Laser alignment of N-fluorodimethylamine at 1000 GW/cm²

Treat N-fluorodimethylamine (SMILES CN(C)F) as a rigid rotor with polarizabilities 6.27, 5.96 and 5.24 Å³ along its principal axes of inertia a, b and c (B3LYP/def2-SVPD), in a linearly polarized, nonresonant laser. With no angular momentum about the polarization, a state is a function of the polarization's direction n = (x, y, z) in that frame. In GHz, with L = −i n×∇ on the unit sphere, rounded rotational constants, a coupling of 0.3163 per Å³·GW/cm² and an isotropic shift dropped,

H = 9.39 L_x² + 8.93 L_y² + 5.15 L_z² − 326x² − 228y².

Ignoring nuclear spin, bound the ground level E, the distance δ to the lowest level that is odd under n → −n, and the alignment ⟨x²⟩. All claims are about this model, not about experiment.

Bounds, including derived ones, are rounded outwards (lower ones down, upper ones up). Percentages come from the printed numbers.

Write X = x², Y = y² and Z = z², so that X + Y + Z = 1. Since ‖(iL_x − w·yz)ψ‖² ≥ 0, L_x² ≥ w(Z − Y) − w²YZ for any real w, and cyclically for the other axes. The choices w = (−2.48, 5.41, −3.78) give

9.39 L_x² ≥ −23.2872(Z − Y) − 57.752256YZ,
8.93 L_y² ≥ 48.3113(X − Z) − 261.364133ZX,
5.15 L_z² ≥ −19.467(Y − X) − 73.58526XY,

so H ≥ U ≈ −258.222X − 224.18Y − 71.599Z − 57.752YZ − 261.364ZX − 73.585XY. A quadratic on a triangle is lowest at a corner, or at a stationary point of an edge or of the inside. The corners give −258.222, −224.180 and −71.599, and the stationary points −263.565 at (0.857, 0, 0.143) and −263.534 at (0.731, 0.269, 0). Hence E ≥ −263.57, where the potential alone gives −326.

The table shows what each square is worth, with the other w's optimized again. If the w's add to zero, U is the local energy of the exponential of a quadratic form, as in Barta's method. Slack is the distance to the best upper bound below, −257.44611710, relative to the zero-point energy 68.6.

choice | bound | slack
all three free | −263.57 | 8.9%
sum zero: (−1.86, 5.5, −3.64) | −263.86 | 9.3%
without 9.39 L_x² | −265.00 | 11%
without 8.93 L_y² | −299.6 | 61%
without 5.15 L_z² | −275.0 | 26%

From above, |x|⁴ has ⟨x²⟩ = 9/11 and energy 14.08·16/7 − 326·9/11 − 228/11, so E ≤ −255.27, too high by 3.2% of the zero-point energy. To converge, keep the spherical harmonics of one parity up to degree J (Ritz's upper bound), and among the rest replace the potential by −326. That lowers H and leaves only degree J + 2 coupled, while higher degrees lie above 5.15(J + 4)(J + 5) − 326.

J (even, odd) | E | odd level | δ | time
0, 1 | [−327, −184] | [−295, −227] | [−111, 100] | 9 ms
2, 3 | [−270, −248] | [−259.3, −254.7] | [−12, 16] | 10 ms
4, 5 | [−257.72, −256.94] | [−257.26, −257.15] | [−0.32, 0.57] | 10 ms
6, 7 | [−257.449, −257.436] | [−257.2300, −257.2287] | [0.206, 0.221] | 20 ms
8, 9 | [−257.446131, −257.446040] | [−257.2297485, −257.2297423] | [0.216291, 0.216389] | 20 ms
10, 11 | [−257.44611747, −257.44611710] | [−257.22974773, −257.22974770] | [0.216369, 0.216370] | 40 ms

This passes the three squares at J = 4. Without the laser δ would be 14.08, so it is now 0.015 of that. E is concave in the coefficient 326 of −x², with slope −⟨x²⟩. It is at least −255.0641 at 323 and −259.836 at 329, and at most −257.4461 midway. So (−255.0641 + 257.4461)/3 ≤ ⟨x²⟩ ≤ (−257.4461 + 259.836)/3, and the a axis of N-fluorodimethylamine has 0.7940 ≤ ⟨x²⟩ ≤ 0.7967. The last Ritz state has means (0.795, 0.122, 0.083) for (X, Y, Z), uncertified.

Gaps and ratios use the printed bounds unless stated. Intermediate decimals and uncertified values are each rounded from full precision.